Bound states of a waveguide junction with three leads

· · · · · A →
· B · C D E ·
· F G H I J ·
← K · L M N O
· · · P · · ↓

A to P are unit squares. Each arrow continues its row or column to infinity. With hard walls, bound the eigenvalues λₙ of −∇² below the continuum.

Bounds are rounded outwards (lower ones down, upper ones up). Gaps and binding energies come from the printed numbers.

The leads are 1 wide, so the continuum's edge is π² = 9.869604. Hersch's method gives each shared border its own number p, and adds p∫ψ² over that border to the energy on one side and −p∫ψ² on the other, which changes nothing in total. Each piece then separates into intervals with these Robin coefficients at their ends (∞ at walls), and λ₁ is at least the lowest piece's level. The table gives each interval's two coefficients and its ground state, with rounded constants and coordinates measured within the piece, and adds up the exact levels, each rounded down.

piece | x ends: ground state | y ends: ground state | level ≥
A | (∞, 2.81): sin(2.43x) | (−2.06, ∞): sinh(1.98(1−y)) | 5.89 − 3.94 = 1.95
B | (∞, ∞): sin(πx) | (−2.83, ∞): sinh(2.81(1−y)) | 9.86 − 7.90 = 1.96
C | (∞, −0.43): sin(1.24x) | (−0.85, ∞): sin(0.661(1−y)) | 1.52 + 0.43 = 1.95
D | (0.43, 0.36): cos(0.860x − 0.46) | (−0.55, ∞): sin(1.11(1−y)) | 0.73 + 1.23 = 1.96
E | (−0.36, ∞): sin(1.30(1−x)) | (−0.54, 2.06): sin(0.519(1−y) + 0.25) | 1.69 + 0.26 = 1.95
F | (∞, −1.43): sinh(1.19x) | (2.06, 2.83): sin(1.84(1−y) + 0.58) | −1.41 + 3.37 = 1.96
G | (1.43, −2.8): cosh(2.81x + 0.56) | (∞, ∞): sin(πy) | −7.88 + 9.86 = 1.98
H | (2.8, −0.47): sin(0.749x + 0.26) | (0.75, 0.85): cos(1.19y − 0.56) | 0.56 + 1.40 = 1.96
I | (0.47, 0.58): cos(0.981x − 0.45) | (0.54, 0.55): cos(0.999y − 0.50) | 0.96 + 0.99 = 1.95
J | (−0.58, ∞): sin(1.08(1−x)) | (0.34, 0.54): cos(0.901y − 0.36) | 1.15 + 0.81 = 1.96
K | (2.81, ∞): sin(2.43(1−x)) | (∞, −2.06): sinh(1.98y) | 5.89 − 3.94 = 1.95
L | (∞, −0.22): sin(1.42x) | (2.83, −0.75): sinh(0.158y + 0.056) | 2.00 − 0.03 = 1.97
M | (0.22, 0.56): cos(0.842x − 0.26) | (∞, −0.54): sin(1.12y) | 0.70 + 1.25 = 1.95
N | (−0.56, 2.06): sin(0.479(1−x) + 0.23) | (∞, −0.34): sin(1.32y) | 0.22 + 1.73 = 1.95
O | (−2.06, ∞): sinh(1.98(1−x)) | (2.81, ∞): sin(2.43(1−y)) | −3.94 + 5.89 = 1.95
P | (∞, ∞): sin(πx) | (∞, −2.83): sinh(2.81y) | 9.86 − 7.90 = 1.96

The leads at A, K and O, with p = −2.81, have π² − 2.81² ≥ 1.97. So λ₁ ≥ 1.95.

Cutting off a lead 1.5 widths down with a Robin wall of coefficient κ leaves a tail that costs at least its threshold minus κ². So λₙ is at least the smaller of that and the cut region's n-th level, which finite elements bound by Lehmann–Goerisch. The same functions, with tails that decay at the rate κ, give upper bounds. Binding is the edge minus the upper bound.

n | κ | lower | upper | binding/edge | gap/binding
1 | 2.796 | 2.04762 | 2.04764 | 79.3% | 0.00026%
2 | 2.235 | 4.87081 | 4.87084 | 50.6% | 0.00060%
3 | 2.162 | 5.19343 | 5.19346 | 47.4% | 0.00064%
4 | 1.504 | 7.60653 | 7.60674 | 22.9% | 0.0093%
5 | 1.478 | 7.68211 | 7.68245 | 22.2% | 0.016%
6 | 1.073 | 8.71571 | 8.71606 | 11.7% | 0.030%
7 | 0.4361 | 9.67909 | 9.67926 | 1.93% | 0.089%
8 | 0.4161 | 9.69622 | 9.69638 | 1.76% | 0.092%

Neumann cuts at the arrows' tails leave level 9 at or above 10.38, so exactly eight levels lie below the edge. The maps give the trial probabilities in percent (uncertified), with the sign of ψ, or ± where both signs matter.

n = 1, with under 1% in the leads:
 ·  ·  ·  · <1  ·
<1  ·  4 11  4  ·
<1 <1 14 35 11  ·
<1  ·  5 12  4 <1
 ·  · <1  ·  ·  ·

n = 2, with under 1% in the leads:
  ·   ·   ·   ·  −1   ·
 <1   ·  +4  ±5 −11   ·
 <1  +2 +26  ±9 −20   ·
 <1   · +12  ±4  −6  <1
  ·   ·  <1   ·   ·   ·

n = 3, with under 1% in the leads:
  ·   ·   ·   ·  −1   ·
 <1   ·  −9 −21  −7   ·
 <1  <1  ±5 ±10  ±5   ·
 <1   ·  +6 +21 +14  +1
  ·   ·  <1   ·   ·   ·

n = 4, with 2% in the leads:
  ·   ·   ·   ·  +5   ·
 −1   ·  −8  ±4 +14   ·
 −9  −3  ±6  ±2  ±4   ·
 −3   · +15  ±5 −13  −4
  ·   ·  +2   ·   ·   ·

n = 5, with 4% in the leads:
  ·   ·   ·   ·  +2   ·
 +5   ·  −2  ±2  +5   ·
+45 +11  ±1  ±1  ±1   ·
+17   ·  +2  ±1  −1  <1
  ·   ·  <1   ·   ·   ·

n = 6, with 12% in the leads:
  ·   ·   ·   · +12   ·
 <1   ·  +1  ±1 +10   ·
 −1  +2  +9 −13  ±2   ·
 −1   ·  +2  −2 +14 +18
  ·   ·  <1   ·   ·   ·

n = 7, with 45% in the leads:
  ·   ·   ·   · +21   ·
 <1   ·  +1  −2  ±4   ·
 <1  <1  ±1  ±2  ±2   ·
 <1   ·  −7  ±3  ±2  −8
  ·   ·  −2   ·   ·   ·

n = 8, with 20% in the leads (rounding makes the sum 101%):
  ·   ·   ·   ·  −2   ·
 <1   ·  ±3 −10  ±2   ·
 ±1  +9 +17  ±2 +13   ·
 −5   ·  ±3  −6  ±1  −6
  ·   ·  −1   ·   ·   ·